Ground-state energy in 3 dimensions of matter with the softened repulsion 1/(r² + 0.25)²

Identical classical particles lie in 3 dimensions at mean density 1, with the pair energy v(r) = 1/(r² + 0.25)². Bound e₀, the infimum of the energy per particle e over all periodic configurations, with any cell and any number of particles in it.

Bounds are rounded outwards (lower ones down, upper ones up). Gaps come from the printed bounds, and shares of the slack are rounded so that they add up.

The potential is a mixture of Gaussians, v = ∫ exp(−τr²) dμ with dμ = τ exp(−0.25τ) dτ. Each is positive and has a positive transform, so it contributes at least the larger of 0 and [(π/τ)^(3/2) − 1]/2. So split v at τ = π into the narrow part s and the wide part w, with ŵ(k) = ∫₀^π (π/τ)^(3/2) exp(−π²k²/τ) dμ. Poisson summation gives
e = b + ½ Σ n s(r) + ½ Σ m ŵ(k),
where n is the mean number of partners at distance r, m ≥ 0 is the Bragg intensity at |k| > 0 (1 for each reciprocal vector of a lattice), and transforms use exp(−2πik·x). Both sums are nonnegative, as in Onsager's argument, so e₀ ≥ b = [ŵ(0) − w(0)]/2 ≈ (15.59217 − 2.9755)/2, which rounds down to 6.30833.

Crystals, with both sums taken over all shells and their tails bounded:
crystal | first two r (n) | ½ Σ n s | first two k (m) | ½ Σ m ŵ | e, at most
fcc | 1.122 (12), 1.587 (6) | 0.1323 | 1.091 (8), 1.26 (6) | 0.1127 | 6.5534
ideal hcp | 1.122 (12), 1.587 (6) | 0.1323 | 1.029 (1.5), 1.091 (2) | 0.1129 | 6.5536
bcc | 1.091 (8), 1.26 (6) | 0.1342 | 1.122 (12), 1.587 (6) | 0.1114 | 6.5540
A15 | 1 (1.5), 1.118 (6) | 0.1412 | 1 (1.5), 1.118 (6) | 0.1182 | 6.5678
simple cubic | 1 (6), 1.414 (12) | 0.1947 | 1 (6), 1.414 (12) | 0.1597 | 6.6628
diamond | 0.866 (4), 1.414 (12) | 0.3667 | 0.866 (4), 1.414 (12) | 0.2891 | 6.9642

The sums can't both be small. For any radial Schwartz function g, Σ n g(r) − Σ m ĝ(k) = ĝ(0) − g(0), so g ≤ s and ĝ ≥ −ŵ give Cohn and Kumar's bound e₀ ≥ b + [ĝ(0) − g(0)]/2. One shell, the same in r and k, satisfies this identity for every cubic in x = πr² times e⁻ˣ if 8x² − 42x + 35 = 0 and n = m = eˣ/((4/3)x − 1). The larger root is x = 4.211, so r = 1.1578 and n = 14.61. A cubic can thus gain at most (14.61/2)(0.01603 + 0.01360), which rounds up to 0.217. With x = πr² and y = πk², the transform takes x, x², x³ times e⁻ˣ to 1.5 − y, 3.75 − 5y + y², 13.125 − 26.25y + 10.5y² − y³ times e⁻ʸ. So
g = (−0.09573 + 0.1406x + 0.1871x² − 0.03665x³) e⁻ˣ has
ĝ = (0.33576375 − 0.1140375y − 0.197725y² + 0.03665y³) e⁻ʸ.
Interval arithmetic proves both inequalities for this pair, which gains 0.215746875: e₀ ≥ 6.524.

Optimized polynomials, verified in the same way. Gaps are relative to the correlation energy, 3.317, by which the upper bound undercuts the 9.87 of uncorrelated particles. The shells (uncertified) are the first with a weight over 0.001 in the relaxed optimum, the cheapest n, m ≥ 0 that obey Poisson's formula to that degree. No configuration need have them.
degree | r (n) | k (m) | lower bound | gap | seconds
3 | 1.158 (14.6) | 1.158 (14.6) | 6.5247 | 0.87% | 0.07
7 | 1.144 (13.5), 1.918 (33.5) | 1.144 (13.5), 1.918 (33.5) | 6.5355 | 0.54% | 0.1
11 | 1.142 (13.4), 1.886 (27.8) | 1.142 (13.4), 1.886 (27.8) | 6.5364 | 0.51% | 0.1
19 | 1.142 (13.4), 1.871 (25) | 1.142 (13.4), 1.871 (25) | 6.5367 | 0.50% | 0.2
31 | 1.142 (13.4), 1.871 (24.9) | 1.142 (13.4), 1.871 (24.9) | 6.5367 | 0.50% | 0.2
So 6.5367 ≤ e₀ ≤ 6.5534.

On the fcc crystal, the slack n (s − g)/2 or m (ŵ + ĝ)/2 of the last g is shared as 5.2% at r = 1.122, 25.7% at r = 1.587, 1.0% at r = 1.944, 25.8% at k = 1.091, 37.8% at k = 1.26, 2.5% at k = 1.782 and 2.0% farther out.

With the g of degree 31, Σ n (s − g) is at most twice the gap of 0.0167 in any configuration at least as good as the best crystal here. For r ≤ 0.9, s − g ≥ 0.063, so a particle averages at most 0.54 partners there, where an ideal gas has 3.1.